# Ruling out fractional charges with products of consecutive integers: 8 electrons in 6 orbitals of NCl at 1.36 Å

NCl, with its nuclei 1.36 Å apart along z. We keep 8 electrons in 6 atom-centred combinations of ROHF/cc-pVDZ orbitals of the triplet, and freeze the other 16. They are 1 = sp(N→Cl), 2 = sp(Cl→N), 3 = px(N), 4 = px(Cl), 5 = py(N), 6 = py(Cl). Only h_pp and the Coulomb integrals (pp|qq) are kept, with the mean field of the other repulsion integrals included in h.

H = Σ h_pq E_pq + ½ Σ (pq|rs) (E_pq E_rs − δ_qr E_ps), where E_pq = a†_p↑ a_q↑ + a†_p↓ a_q↓. It is defined by these rounded integrals, in units of 5 millihartree, with h_pq = h_qp and (pq|rs) = (qp|rs) = (rs|pq). Any others are zero.
h11 = −907, h22 = −814, h33 = −752, h44 = −707, h55 = −752, h66 = −707
(11|11) = 196, (11|22) = 110, (11|33) = 142, (11|44) = 78, (11|55) = 142, (11|66) = 78, (22|22) = 136, (22|33) = 85, (22|44) = 105, (22|55) = 85, (22|66) = 105, (33|33) = 138, (33|44) = 67, (33|55) = 124, (33|66) = 65, (44|44) = 109, (44|55) = 65, (44|66) = 97, (55|55) = 138, (55|66) = 67, (66|66) = 109

Proved bounds with decimals are rounded down, and the gaps between bounds come from the printed numbers. Means, estimates and other approximate numbers below are rounded one at a time, so a list of them can miss its exact total in the last digit, and one that shows as zero may just be small. The bounds and gains that are used to compare choices come from unrounded coefficients, so a proof with rounded ones can differ from them. Choices that are combined are tuned again together, so their gains do not simply add.

With no hopping, H depends only on the occupations n_p, which are 0, 1 or 2 and add up to 8:
H = Σ h_pp n_p + ½ Σ (pp|pp) n_p (n_p − 1) + Σ_{p<q} (pp|qq) n_p n_q.
Its lowest value E belongs to the best way of assigning whole electrons to the atoms' orbitals. Finding that is hard in general, and a lower bound that is to stay tight as a real molecule's bonds are pulled apart has to solve a problem of this type. The aim is to prove which assignment is best without listing them all.

## Letting the occupations be any real numbers

Eliminate n6 with the total, and complete the square in each of the others. The weights are all positive, and the constant that is left gives E ≥ −3519.57. All the squares vanish when every orbital has the same potential, as in electronegativity equalization, which happens at
n ≈ (1.89, 0.78, 0.74, 1.92, 0.74, 1.92).

## A good assignment

Rounding these so as to keep their total gives the occupations 210212, with the energy −3509. Now try moving one electron at a time.
From 210212, the best moves change the energy by 10 for 1 → 3, 9 for 2 → 3, 16 for 4 → 3 and 0 for 5 → 3. None of them lowers it, so E ≤ −3509.

## Using that they are integers

Any sum q of occupations, with signs, is an integer, so (q − k)(q − k − 1) ≥ 0 for every integer k. Products of any two of the n_p and 2 − n_p are nonnegative too. We may subtract positive multiples of these from H, so long as its quadratic part stays positive, and complete the squares again. A product can help only if it is negative where the bound is now reached. And if the proof is to be exact, the product must be zero for the best assignment.

So in each round we use the unrounded occupations to evaluate (q − k)(q − k − 1) for every short sum q, with the k that makes it lowest, and every product of two of the n_p and 2 − n_p. Each table below has up to ten of the negative ones, picked to favour those that are short, strongly negative, and zero for our assignment. Rounding their tuned multiples can make the quadratic part negative, so we try five choices of safety margin and number of decimals, and keep the first whose bound rounds up to the highest integer.

## Round 1

With sums of up to four occupations, there are 302 products to choose from.

| product | its value there | gain, if it alone is added (computed) |
| --- | --- | --- |
| n2 (n2 − 1) | −0.17 | 0.5 |
| n3 (n3 − 1) | −0.19 | 0.7 |
| n5 (n5 − 1) | −0.19 | 0.7 |
| (n1 + n3 − 2)(n1 + n3 − 3) | −0.23 | 1.4 |
| (n1 + n5 − 2)(n1 + n5 − 3) | −0.23 | 1.4 |
| (n2 + n3 − 1)(n2 + n3 − 2) | −0.25 | 1.2 |
| (n2 + n5 − 1)(n2 + n5 − 2) | −0.25 | 1.2 |
| (n3 + n4 − 2)(n3 + n4 − 3) | −0.22 | 0.7 |
| (n3 + n5 − 1)(n3 + n5 − 2) | −0.25 | 3.5 |
| (n3 + n6 − 2)(n3 + n6 − 3) | −0.22 | 0.5 |

Each of these is zero for 210212.

Tuning all the multiples together, and leaving out those that add little, subtract
5.9 n2 (n2 − 1) + 6.8(n1 + n3 − 2)(n1 + n3 − 3) + 6.8(n1 + n5 − 2)(n1 + n5 − 3) + 12.8(n3 + n5 − 1)(n3 + n5 − 2)
Completing the squares exactly then gives E ≥ −3512.56.

## Round 2

With the best multiples the quadratic part becomes flat in some directions, so the bound is now reached on a whole line or plane, and what matters is a product's mean over a distribution there. The distribution that the products so far can't rule out has means and variances of about
(2.01, 0.92, 0.66, 1.88, 0.66, 1.88) and (0.18, 0.07, 0.24, 0.03, 0.24, 0.03).

| product | its mean there | gain, if it alone is added (computed) |
| --- | --- | --- |
| (n4 − 1)(n4 − 2) | −0.08 | 0.0 |
| (n6 − 1)(n6 − 2) | −0.08 | 0.0 |
| (n2 + n4 − 2)(n2 + n4 − 3) | −0.14 | 0.1 |
| (n2 + n6 − 2)(n2 + n6 − 3) | −0.14 | 0.1 |
| (n3 + n4 − 2)(n3 + n4 − 3) | −0.11 | 0.0 |
| (n5 + n6 − 2)(n5 + n6 − 3) | −0.11 | 0.0 |
| (n1 + n3 + n5 − 3)(n1 + n3 + n5 − 4) | −0.22 | 3.4 |
| (n1 − n4 − n6 + 2)(n1 − n4 − n6 + 1) | −0.18 | 0.2 |
| (n2 + n4 + n6 − 4)(n2 + n4 + n6 − 5) | −0.22 | 3.4 |
| (n2 − n3 − n5 + 1)(n2 − n3 − n5) | −0.20 | 0.4 |

Each of these is zero for 210212.

Tuning all the multiples together, and leaving out those that add little, subtract in all
6.2(n1 + n3 − 2)(n1 + n3 − 3) + 6.1(n1 + n5 − 2)(n1 + n5 − 3) + 7.8(n3 + n5 − 1)(n3 + n5 − 2) + 1.5(n2 + n4 − 2)(n2 + n4 − 3) + 1.6(n2 + n6 − 2)(n2 + n6 − 3) + 1.5(n5 + n6 − 2)(n5 + n6 − 3) + 25.1(n2 + n4 + n6 − 4)(n2 + n4 + n6 − 5)
Completing the squares exactly then gives E ≥ −3509.06.

## Result

Every assignment has an integer energy, so the bound can be rounded up. That proves that E = −3509 exactly for this Hamiltonian, and that no assignment is better than 210212. Letting the occupations be any real numbers made the first bound too low by about 53 millihartree.

# The same method for 8 electrons in 6 orbitals of NCl at 1.54 Å

NCl, with its nuclei 1.54 Å apart along z. We keep 8 electrons in 6 atom-centred combinations of ROHF/cc-pVDZ orbitals of the triplet, and freeze the other 16. They are 1 = sp(N→Cl), 2 = sp(Cl→N), 3 = px(Cl), 4 = py(Cl), 5 = px(N), 6 = py(N). Only h_pp and the Coulomb integrals (pp|qq) are kept, with the mean field of the other repulsion integrals included in h.

H = Σ h_pq E_pq + ½ Σ (pq|rs) (E_pq E_rs − δ_qr E_ps), where E_pq = a†_p↑ a_q↑ + a†_p↓ a_q↓. It is defined by these rounded integrals, in units of 5 millihartree, with h_pq = h_qp and (pq|rs) = (qp|rs) = (rs|pq). Any others are zero.
h11 = −826, h22 = −787, h33 = −688, h44 = −688, h55 = −710, h66 = −710
(11|11) = 182, (11|22) = 98, (11|33) = 70, (11|44) = 70, (11|55) = 139, (11|66) = 139, (22|22) = 133, (22|33) = 103, (22|44) = 103, (22|55) = 77, (22|66) = 77, (33|33) = 108, (33|44) = 96, (33|55) = 61, (33|66) = 60, (44|44) = 108, (44|55) = 60, (44|66) = 61, (55|55) = 141, (55|66) = 126, (66|66) = 141

With no hopping, H depends only on the occupations n_p, which are 0, 1 or 2 and add up to 8:
H = Σ h_pp n_p + ½ Σ (pp|pp) n_p (n_p − 1) + Σ_{p<q} (pp|qq) n_p n_q.
Its lowest value E belongs to the best way of assigning whole electrons to the atoms' orbitals.

## Letting the occupations be any real numbers

Eliminate n6 with the total, and complete the square in each of the others. The weights are all positive, and the constant that is left gives E ≥ −3362.75. All the squares vanish when every orbital has the same potential, as in electronegativity equalization, which happens at
n ≈ (1.55, 1.29, 1.80, 1.80, 0.78, 0.78).

## A good assignment

Rounding these so as to keep their total gives the occupations 112211, with the energy −3353. Now try moving one electron at a time.
From 112211, the best moves change the energy by 1 for 3 → 2, 1 for 4 → 2, −1 for 5 → 1 and −1 for 6 → 1. Take 5 → 1.
From 212201, the best moves change the energy by 1 for 1 → 5, 13 for 3 → 2, 12 for 4 → 2 and 0 for 6 → 5. None of them lowers it, so E ≤ −3354.

## Round 1

With sums of up to four occupations, there are 302 products to choose from.

| product | its value there | gain, if it alone is added (computed) |
| --- | --- | --- |
| (n1 − 1)(n1 − 2) | −0.25 | 3.2 |
| (n2 − 1)(n2 − 2) | −0.21 | 1.0 |
| (n3 − 1)(n3 − 2) | −0.16 | 0.4 |
| (n4 − 1)(n4 − 2) | −0.16 | 0.4 |
| n5 (n5 − 1) | −0.17 | 0.6 |
| n6 (n6 − 1) | −0.17 | 0.6 |
| (n3 + n5 − 2)(n3 + n5 − 3) | −0.24 | 1.1 |
| (n3 + n6 − 2)(n3 + n6 − 3) | −0.24 | 1.0 |
| (n4 + n5 − 2)(n4 + n5 − 3) | −0.24 | 1.0 |
| (n5 + n6 − 1)(n5 + n6 − 2) | −0.25 | 2.7 |

Each of these is zero for 212201.

Tuning all the multiples together, and leaving out those that add little, subtract
11.7(n1 − 1)(n1 − 2) + 2.2(n2 − 1)(n2 − 2) + 5.5(n3 − 1)(n3 − 2) + 5.5(n4 − 1)(n4 − 2) + 6.9 n5 (n5 − 1) + 6.9 n6 (n6 − 1)
Completing the squares exactly then gives E ≥ −3355.81.

## Round 2

With the best multiples the quadratic part becomes flat in some directions, so the bound is now reached on a whole line or plane, and what matters is a product's mean over a distribution there. The distribution that the products so far can't rule out has means and variances of about
(1.44, 1.11, 1.87, 1.87, 0.85, 0.85) and (0.25, 0.10, 0.11, 0.11, 0.13, 0.13).

| product | its mean there | gain, if it alone is added (computed) |
| --- | --- | --- |
| (n1 + n2 − 2)(n1 + n2 − 3) | −0.21 | 0.6 |
| (n3 + n5 − 2)(n3 + n5 − 3) | −0.19 | 0.1 |
| (n4 + n6 − 2)(n4 + n6 − 3) | −0.19 | 0.1 |
| (n1 + n2 + n5 − 3)(n1 + n2 + n5 − 4) | −0.17 | 0.3 |
| (n1 + n2 + n6 − 3)(n1 + n2 + n6 − 4) | −0.17 | 0.3 |
| (n1 + n5 − n4)(n1 + n5 − n4 − 1) | −0.23 | 0.1 |
| (n1 + n6 − n3)(n1 + n6 − n3 − 1) | −0.23 | 0.1 |
| (n2 − n5 − n6 + 1)(n2 − n5 − n6) | −0.21 | 0.6 |
| (n3 + n4 + n5 − 4)(n3 + n4 + n5 − 5) | −0.17 | 0.3 |
| (n3 + n4 + n6 − 4)(n3 + n4 + n6 − 5) | −0.17 | 0.3 |

Each of these is zero for 212201.

Tuning all the multiples together, and leaving out those that add little, subtract in all
10.8(n1 − 1)(n1 − 2) + 1.8(n2 − 1)(n2 − 2) + 5.2(n3 − 1)(n3 − 2) + 5.3(n4 − 1)(n4 − 2) + 5.4 n5 (n5 − 1) + 5.5 n6 (n6 − 1) + 0.7(n1 + n5 − n4)(n1 + n5 − n4 − 1) + 3.7(n2 − n5 − n6 + 1)(n2 − n5 − n6) + 1.8(n3 + n4 + n5 − 4)(n3 + n4 + n5 − 5) + 1.4(n3 + n4 + n6 − 4)(n3 + n4 + n6 − 5)
Completing the squares exactly then gives E ≥ −3354.72.

## Result

Every assignment has an integer energy, so the bound can be rounded up. That proves that E = −3354 exactly for this Hamiltonian, and that no assignment is better than 212201. Letting the occupations be any real numbers made the first bound too low by about 44 millihartree.

# The same method for 8 electrons in 6 orbitals of NCl at 2.50 Å

NCl, with its nuclei 2.50 Å apart along z. We keep 8 electrons in 6 atom-centred combinations of ROHF/cc-pVDZ orbitals of the triplet, and freeze the other 16. They are 1 = p(N→Cl), 2 = p(Cl→N), 3 = px(Cl), 4 = py(Cl), 5 = px(N), 6 = py(N). Only h_pp and the Coulomb integrals (pp|qq) are kept, with the mean field of the other repulsion integrals included in h.

H = Σ h_pq E_pq + ½ Σ (pq|rs) (E_pq E_rs − δ_qr E_ps), where E_pq = a†_p↑ a_q↑ + a†_p↓ a_q↓. It is defined by these rounded integrals, in units of 5 millihartree, with h_pq = h_qp and (pq|rs) = (qp|rs) = (rs|pq). Any others are zero.
h11 = −593, h22 = −638, h33 = −614, h44 = −614, h55 = −577, h66 = −577
(11|11) = 143, (11|22) = 52, (11|33) = 43, (11|44) = 43, (11|55) = 130, (11|66) = 130, (22|22) = 107, (22|33) = 94, (22|44) = 94, (22|55) = 47, (22|66) = 47, (33|33) = 105, (33|44) = 94, (33|55) = 40, (33|66) = 40, (44|44) = 105, (44|55) = 40, (44|66) = 40, (55|55) = 147, (55|66) = 132, (66|66) = 147

With no hopping, H depends only on the occupations n_p, which are 0, 1 or 2 and add up to 8:
H = Σ h_pp n_p + ½ Σ (pp|pp) n_p (n_p − 1) + Σ_{p<q} (pp|qq) n_p n_q.
Its lowest value E belongs to the best way of assigning whole electrons to the atoms' orbitals.

## Letting the occupations be any real numbers

Eliminate n6 with the total, and complete the square in each of the others. The weights are all positive, and the constant that is left gives E ≥ −2854.26. All the squares vanish when every orbital has the same potential, as in electronegativity equalization, which happens at
n ≈ (0.98, 1.71, 1.73, 1.73, 0.93, 0.93).

## A good assignment

Rounding these so as to keep their total gives the occupations 112211, with the energy −2849. Now try moving one electron at a time.
From 112211, the best moves change the energy by 1 for 3 → 2, 1 for 4 → 2, 12 for 5 → 1 and 12 for 6 → 1. None of them lowers it, so E ≤ −2849.

## Round 1

With sums of up to four occupations, there are 302 products to choose from.

| product | its value there | gain, if it alone is added (computed) |
| --- | --- | --- |
| (n2 − 1)(n2 − 2) | −0.21 | 0.7 |
| (n3 − 1)(n3 − 2) | −0.20 | 0.6 |
| (n4 − 1)(n4 − 2) | −0.20 | 0.6 |
| (n2 + n3 − 3)(n2 + n3 − 4) | −0.25 | 1.5 |
| (n2 + n4 − 3)(n2 + n4 − 4) | −0.25 | 1.5 |
| (n2 + n5 − 2)(n2 + n5 − 3) | −0.23 | 0.6 |
| (n2 + n6 − 2)(n2 + n6 − 3) | −0.23 | 0.6 |
| (n3 + n4 − 3)(n3 + n4 − 4) | −0.25 | 1.9 |
| (n3 + n6 − 2)(n3 + n6 − 3) | −0.23 | 0.6 |
| (n4 + n6 − 2)(n4 + n6 − 3) | −0.23 | 0.6 |

Each of these is zero for 112211.

Tuning all the multiples together, and leaving out those that add little, subtract
5(n2 + n3 − 3)(n2 + n3 − 4) + 5(n2 + n4 − 3)(n2 + n4 − 4) + 6(n3 + n4 − 3)(n3 + n4 − 4)
Completing the squares exactly then gives E ≥ −2850.33.

## Round 2

With the best multiples the quadratic part becomes flat in some directions, so the bound is now reached on a whole line or plane, and what matters is a product's mean over a distribution there. The distribution that the products so far can't rule out has means and variances of about
(1.05, 1.12, 2.00, 2.00, 0.91, 0.91) and (0.00, 0.00, 0.11, 0.11, 0.00, 0.00).

| product | its mean there | gain, if it alone is added (computed) |
| --- | --- | --- |
| (n2 − 1)(n2 − 2) | −0.11 | 0.1 |
| n5 (n5 − 1) | −0.08 | 0.1 |
| n6 (n6 − 1) | −0.08 | 0.1 |
| (n1 + n2 − 2)(n1 + n2 − 3) | −0.15 | 0.1 |
| (n2 − n5)(n2 − n5 − 1) | −0.17 | 0.1 |
| (n2 − n6)(n2 − n6 − 1) | −0.17 | 0.1 |
| (n5 + n6 − 1)(n5 + n6 − 2) | −0.15 | 0.3 |
| (n1 + n2 − n5 − 1)(n1 + n2 − n5 − 2) | −0.20 | 0.1 |
| (n1 + n2 − n6 − 1)(n1 + n2 − n6 − 2) | −0.20 | 0.1 |
| (n2 − n5 − n6 + 1)(n2 − n5 − n6) | −0.21 | 0.1 |

Each of these is zero for 112211.

Tuning all the multiples together, and leaving out those that add little, subtract in all
5.4(n2 + n3 − 3)(n2 + n3 − 4) + 5.4(n2 + n4 − 3)(n2 + n4 − 4) + 6.2(n3 + n4 − 3)(n3 + n4 − 4) + 3.2 n5 (n5 − 1) + 3.2 n6 (n6 − 1)
Completing the squares exactly then gives E ≥ −2849.86.

## Result

Every assignment has an integer energy, so the bound can be rounded up. That proves that E = −2849 exactly for this Hamiltonian, and that no assignment is better than 112211. Letting the occupations be any real numbers made the first bound too low by about 26 millihartree.

# The same method for 7 electrons in 6 orbitals of the aminomethyl radical with the three bonds at N each 16° out of plane

The aminomethyl radical (CH₄N, SMILES [CH2]N), with the three bonds at N each 16° out of plane. Bond lengths in Å: C–N 1.39; N–H5, N–H6 1.01. We keep 7 electrons in 6 atom-centred combinations of ROHF/6-31G orbitals of the doublet, and freeze the other 10. They are 1 = sp(N→H5), 2 = s(H5), 3 = sp(N→H6), 4 = s(H6), 5 = p(C), 6 = sp(N). Only h_pp and the Coulomb integrals (pp|qq) are kept, with the mean field of the other repulsion integrals included in h.

H = Σ h_pq E_pq + ½ Σ (pq|rs) (E_pq E_rs − δ_qr E_ps), where E_pq = a†_p↑ a_q↑ + a†_p↓ a_q↓. It is defined by these rounded integrals, in units of 5 millihartree, with h_pq = h_qp and (pq|rs) = (qp|rs) = (rs|pq). Any others are zero.
h11 = −809, h22 = −516, h33 = −809, h44 = −516, h55 = −428, h66 = −720
(11|11) = 187, (11|22) = 104, (11|33) = 150, (11|44) = 80, (11|55) = 61, (11|66) = 133, (22|22) = 160, (22|33) = 80, (22|44) = 55, (22|55) = 47, (22|66) = 78, (33|33) = 187, (33|44) = 104, (33|55) = 61, (33|66) = 133, (44|44) = 160, (44|55) = 47, (44|66) = 78, (55|55) = 117, (55|66) = 60, (66|66) = 137

With no hopping, H depends only on the occupations n_p, which are 0, 1 or 2 and add up to 7:
H = Σ h_pp n_p + ½ Σ (pp|pp) n_p (n_p − 1) + Σ_{p<q} (pp|qq) n_p n_q.
Its lowest value E belongs to the best way of assigning whole electrons to the atoms' orbitals.

## Letting the occupations be any real numbers

Eliminate n6 with the total, and complete the square in each of the others. The weights are all positive, and the constant that is left gives E ≥ −2651.56. All the squares vanish when every orbital has the same potential, as in electronegativity equalization, which happens at
n ≈ (1.43, 0.64, 1.43, 0.64, 1.22, 1.64).

## A good assignment

Rounding these so as to keep their total gives the occupations 111112, with the energy −2628. Now try moving one electron at a time.
From 111112, the best moves change the energy by 9 for 2 → 1, 9 for 4 → 3, 7 for 6 → 1 and 7 for 6 → 3. None of them lowers it, so E ≤ −2628.

## Round 1

With sums of up to four occupations, there are 302 products to choose from.

| product | its value there | gain, if it alone is added (computed) |
| --- | --- | --- |
| (n1 − 1)(n1 − 2) | −0.25 | 4.0 |
| (n3 − 1)(n3 − 2) | −0.25 | 4.0 |
| (n5 − 1)(n5 − 2) | −0.17 | 2.8 |
| (n6 − 1)(n6 − 2) | −0.23 | 2.0 |
| n2 (n2 − 1) | −0.23 | 7.0 |
| n4 (n4 − 1) | −0.23 | 7.0 |
| (n1 + n5 − 2)(n1 + n5 − 3) | −0.23 | 1.8 |
| (n2 − n5 + 1)(n2 − n5) | −0.24 | 3.6 |
| (n3 + n5 − 2)(n3 + n5 − 3) | −0.23 | 1.8 |
| (n5 − n6 + 1)(n5 − n6) | −0.24 | 1.7 |

Each of these is zero for 111112.

Tuning all the multiples together, and leaving out those that add little, subtract
5(n1 − 1)(n1 − 2) + 5(n3 − 1)(n3 − 2) + 12(n6 − 1)(n6 − 2) + 40 n2 (n2 − 1) + 40 n4 (n4 − 1)
Completing the squares exactly then gives E ≥ −2630.61.

## Round 2

With the best multiples the quadratic part becomes flat in some directions, so the bound is now reached on a whole line or plane, and what matters is a product's mean over a distribution there. The distribution that the products so far can't rule out has means and variances of about
(1.15, 0.84, 1.15, 0.84, 1.02, 2.00) and (0.13, 0.14, 0.13, 0.14, 0.00, 0.00).

| product | its mean there | gain, if it alone is added (computed) |
| --- | --- | --- |
| (n1 + n3 − 2)(n1 + n3 − 3) | −0.21 | 1.4 |
| (n1 − n4)(n1 − n4 − 1) | −0.22 | 1.7 |
| (n2 + n4 − 1)(n2 + n4 − 2) | −0.22 | 1.8 |
| (n2 − n3 + 1)(n2 − n3) | −0.22 | 1.7 |
| (n1 + n3 + n5 − 3)(n1 + n3 + n5 − 4) | −0.22 | 0.9 |
| (n1 + n3 + n6 − 4)(n1 + n3 + n6 − 5) | −0.21 | 1.8 |
| (n1 + n5 − n4 − 1)(n1 + n5 − n4 − 2) | −0.22 | 1.0 |
| (n2 + n4 + n5 − 2)(n2 + n4 + n5 − 3) | −0.21 | 1.8 |
| (n2 + n4 + n6 − 3)(n2 + n4 + n6 − 4) | −0.22 | 0.9 |
| (n2 + n4 − n5)(n2 + n4 − n5 − 1) | −0.23 | 0.9 |

Each of these is zero for 111112.

Tuning all the multiples together, and leaving out those that add little, subtract in all
11(n1 − 1)(n1 − 2) + 10(n6 − 1)(n6 − 2) + 29 n2 (n2 − 1) + 39 n4 (n4 − 1) + 11(n2 − n3 + 1)(n2 − n3) + 10(n2 + n4 + n5 − 2)(n2 + n4 + n5 − 3)
Completing the squares exactly then gives E ≥ −2628.19.

## Result

Every assignment has an integer energy, so the bound can be rounded up. That proves that E = −2628 exactly for this Hamiltonian, and that no assignment is better than 111112. Letting the occupations be any real numbers made the first bound too low by about 118 millihartree.